Bounds on ground-state correlations in the Hubbard model on the square lattice with diagonal bonds at n = 1

Spin-½ electrons move on an infinite two-dimensional lattice. The bond vectors, in the lattice basis, are of two types:
  α (sides): (1,0), (0,1), with t = 1
  β (diagonals): (1,1), (1,−1), with t = 0.25
Each site has eight bonds.

  H = −Σ_bonds t T_ij + Σ_sites U d_i,

with T_ij = Σ_σ (c†_iσ c_jσ + h.c.), n_i = n_i↑ + n_i↓ and d_i = n_i↑ n_i↓. Here U = 4. There is n = 1 electron per site, and e is the ground-state energy per site. What can be proved about ⟨d(00)⟩ and ⟨S(01)·S(10)⟩, with S_i the spin at i, and about other local means, in any ground state averaged over the translations and point symmetries of H? Sites are named by position, so 10 is the site at (1,0).

Bounds and proved ranges are rounded outwards (lower ends down, upper ends up), and a tiny safety margin can shift even round values. Percentages and ratios come from the printed numbers.

Averaging also over spin rotations changes none of the means bounded here. The state's expectation values (moments) have the given density, and obey four more kinds of constraint. Minimizing and maximizing a mean over all symmetric moments that do so is a semidefinite program, whose dual certifies the range.

Positivity: ⟨O†O⟩ ≥ 0 for every O on one bond, and for all linear combinations of the following. Operators are taken from windows: those of radius 0 to 2, counted in bonds, around the sites 00 01 10 hold 3, 15 and 35 sites. The largest supplies c_i; b_i. That of radius 0 supplies S_i; {n_i, n_i²}; c_i c_i; c†_i c_j; c_i c_j; ñ_i c_j; S_i c_j; c†_i c_j c_j; S_i S_j; c†_i c_j c_k; S_i b_j; ñ_i ñ_j c_k. Here a pair i, j is a bond; a triple i, j, k is any three connected sites; ñ_i = n_i − 1; b_iσ = (2n_i,−σ − 1)c_iσ. Adjoints and all spin components are included. Positivity is also imposed for all O on the sites 00 01 10 11. These involve 803 moments and give e ≥ −1.008.

Energy: a ground state lies below every trial state. Uncorrelated sites, filled at random so as to minimize just the on-site terms, have energy 0. A Hartree–Fock state in a doubled cell (local spins up to 0.35, hardly any net spin) gives e ≤ −0.796. Separate strips holding 3/4 of the bonds, in matrix-product states of bond dimension 120, give e ≤ −0.753. So the moments' energy is held below −0.796.

Stationarity: ⟨[H, O]⟩ = 0 for every number-conserving O. A search among O of low degree gave ten independent equations with no new moments, raising the bound to −1.007. Examples follow. We write P_ij = c†_i↑ c†_i↓ c_j↓ c_j↑ + h.c., X_ij = Σ_σ (c†_iσ c_jσ + h.c.) n_i,−σ, Y_ij = Σ_σ (c†_iσ c_jσ + h.c.)(n_i,−σ − n_j,−σ)², S_ij = ½ c†_i σ c_j + h.c. (σ being the Pauli matrices) and R_kij = c†_k↑ c†_k↓ (c_i↓ c_j↑ + c_j↓ c_i↑) + h.c.
O = Σ_σ n_i,−σ c†_iσ c_jσ − h.c., with i = 20, j = 10, gives after merging equivalent terms
  4⟨d(10)⟩ − ⟨n(10) n(11)⟩ + 4⟨S(10)·S(11)⟩ + 2⟨P(10,11)⟩ + 0.5⟨X(10,11)⟩ + 2⟨Y(10,11)⟩ + 2⟨X(10,21)⟩ + ⟨X(00,20)⟩ + 0.5⟨X(01,20)⟩ − ⟨n(10) T(11,20)⟩ − 0.25⟨n(11) T(10,20)⟩ + 4⟨S(10)·S(11,20)⟩ + ⟨S(11)·S(10,20)⟩ + 2⟨R(10,11,20)⟩ + 0.5⟨R(11,10,20)⟩ − 0.5⟨n(20) T(10,30)⟩ + 2⟨S(20)·S(10,30)⟩ + ⟨R(20,10,30)⟩ − 0.25⟨n(20) T(10,31)⟩ + ⟨S(20)·S(10,31)⟩ + 0.5⟨R(20,10,31)⟩ = 0.
Without stationarity, the moments found at the lowest and highest ⟨d(00)⟩ make it −1.19 and 0.85.
O = Σ_σ n_i,−σ c†_iσ c_jσ − h.c., with i = 22, j = 11, gives after merging equivalent terms
  ⟨d(11)⟩ + 2⟨X(11,12)⟩ − 0.25⟨n(11) n(22)⟩ + ⟨S(11)·S(22)⟩ + 0.5⟨P(11,22)⟩ + 2⟨Y(11,22)⟩ + 0.5⟨X(11,13)⟩ + 2⟨X(01,22)⟩ + 0.25⟨X(00,22)⟩ − ⟨n(11) T(12,22)⟩ + 4⟨S(11)·S(12,22)⟩ + 2⟨R(11,12,22)⟩ − 0.25⟨n(22) T(11,13)⟩ + ⟨S(22)·S(11,13)⟩ + 0.5⟨R(22,11,13)⟩ − ⟨n(22) T(11,23)⟩ + 4⟨S(22)·S(11,23)⟩ + 2⟨R(22,11,23)⟩ − 0.125⟨n(22) T(11,33)⟩ + 0.5⟨S(22)·S(11,33)⟩ + 0.25⟨R(22,11,33)⟩ = 0.
Without stationarity, the moments found at the lowest and highest ⟨d(00)⟩ make it −0.01 and 0.12.

Stability: the state is a ground state of H − μN for some chemical potential μ, so ⟨O†[H − μN, O]⟩ ≥ 0. This is imposed for linear combinations of one-site operators from the window of radius 0. Since μ is unknown, they have to conserve N. For Hermitian O it is the sum rule ⟨[O, [H, O]]⟩ ≥ 0:
  O = d(00) gives 4⟨X(00,01)⟩ + ⟨X(00,11)⟩ ≥ 0;
  O = n(00) gives 4⟨T(00,01)⟩ + ⟨T(00,11)⟩ ≥ 0.

The table has the proved ranges as constraints are added, and then as some are weakened again.
constraints | ⟨d(00)⟩ | ⟨S(01)·S(10)⟩ | seconds
single bonds and energy | 0.003 to 0.463 | −0.746 to 0.248 | <0.1
positivity and energy | 0.040 to 0.227 | −0.429 to 0.208 | 5
+ stationarity | 0.057 to 0.218 | −0.426 to 0.197 | 5
+ stability | 0.057 to 0.218 | −0.426 to 0.197 | 5
no energy ceiling | 0.000 to 0.501 | −0.674 to 0.250 | 4
no energy ceiling and no stability | 0.000 to 0.501 | −0.674 to 0.250 | 5
For ⟨d(00)⟩, stationarity narrows the range by 14%. With no ceiling it is 3.1 times as wide. For ⟨S(01)·S(10)⟩, stationarity narrows the range by 2.2%. With no ceiling it is 1.5 times as wide.

With all constraints, the proved ranges are these, beside uncertified values.
mean | bonds apart | proved range | best trial state
⟨d(00)⟩ | 0 | 0.057 to 0.218 | 0.131
⟨T(01,10)⟩ | 1 | −0.185 to 0.409 | 0.000
⟨T(00,01)⟩ | 1 | 0.470 to 0.815 | 0.660
⟨S(01)·S(10)⟩ | 1 | −0.426 to 0.197 | 0.121
⟨S(00)·S(01)⟩ | 1 | −0.364 to 0.052 | −0.160
⟨n(01) n(10)⟩ | 1 | 0.804 to 1.175 | 0.995
⟨n(00) n(01)⟩ | 1 | 0.800 to 1.094 | 0.946
⟨P(00,01)⟩ | 1 | −0.059 to 0.163 | 0.054
⟨P(01,10)⟩ | 1 | −0.169 to 0.153 | −0.005

The sign of the spin correlation is left open for ⟨S(01)·S(10)⟩ and ⟨S(00)·S(01)⟩. The energy itself is known to 27% of the 0.796 gained over the uncorrelated sites: −1.007 ≤ e ≤ −0.796.